Inner projections for two electrons on a sphere around a magnetic monopole

Two electrons on a sphere that is pierced evenly by three flux quanta have H = ½(π₁² + π₂²) + V, with V = 8/r along the chord r, for unit radius. For a radius of 8 bohr the energy is E/64 hartree. The π are kinetic momenta, every Landau level is kept, and there is no Zeeman term. E is the second level with total angular momentum 0, whose states are spatially antisymmetric.

Bounds are rounded outwards (lower ones down, upper ones up). Gaps come from the printed numbers.

Write the state as f(r) times the free state in the lowest Landau level. On f, H = 3/2 + K + V, and means ⟨…⟩ have the weight r⁷ on [0, 2]. Here Krᵏ = ¼k(k + 8) rᵏ − k(k + 6) rᵏ⁻², so Kr = −7/r + (9/4)r and Kr² = −16 + 5r². Its levels are 0, 5, 12, 21, … ⟨Krᵏ⟩ = 0 and ⟨r⟩ = 16/9 give ⟨r⁻¹⟩ = 4/7, ⟨r²⟩ = 16/5, ⟨r³⟩ = 64/11, ⟨r⁴⟩ = 32/3 and ⟨r⁵⟩ = 256/13.

Schwarz's inequality gives V ≥ |g⟩⟨g|/⟨g²/V⟩ for any g. Choosing g = (K − ε)f makes this weaker repulsion solvable: it lifts as many of K's levels above ε as the quadratic form G = ⟨fg⟩ + ⟨g²/V⟩ has negative directions. Try f = 1 − (5/16)r², with Kf = 5 − (25/16)r² and 1/V = r/8:
⟨f²⟩ = ⟨1 − (5/8)r² + (25/256)r⁴⟩ = 1 − 2 + 25/24 = 1/24
⟨rf²⟩ = ⟨r − (5/8)r³ + (25/256)r⁵⟩ = 16/9 − 40/11 + 25/13 = 83/1287.
So G = (83/10296)(ε − 5)² − (1/24)(ε − 5), negative from 5.000 to 10.169. Hence E − 3/2 ≥ 10.168.

At ε = 10.342, one of two levels must be lifted:
f = 0.0159 + r − 0.555r²
g = −7/r + 8.7155622 − 8.092r + 2.96481r²
⟨fg⟩ ≈ −0.14721382
⟨g²/V⟩ ≈ 0.14721365.
G ≈ −0.00000017 < 0, so E − 3/2 ≥ 10.342. Bazley's projection on 2, 3, 4, 8 and 16 of K's eigenfunctions gives 10.302, 10.3475, 10.35116, 10.352123 and 10.35214244.

Building f from the first n of 1, r, r², …, with Rayleigh–Ritz in the same, encloses E − 3/2. Gaps are relative to V's shift of this level, about 5.35.
n | lower | upper | gap | time
3 | 10.342 | 10.361 | 0.36% | 10 ms
4 | 10.352113 | 10.352153 | 0.00075% | 10 ms
6 | 10.35214269504 | 10.35214269513 | 1.7×10⁻⁹% | 20 ms
So 11.85214269504 ≤ E ≤ 11.85214269513.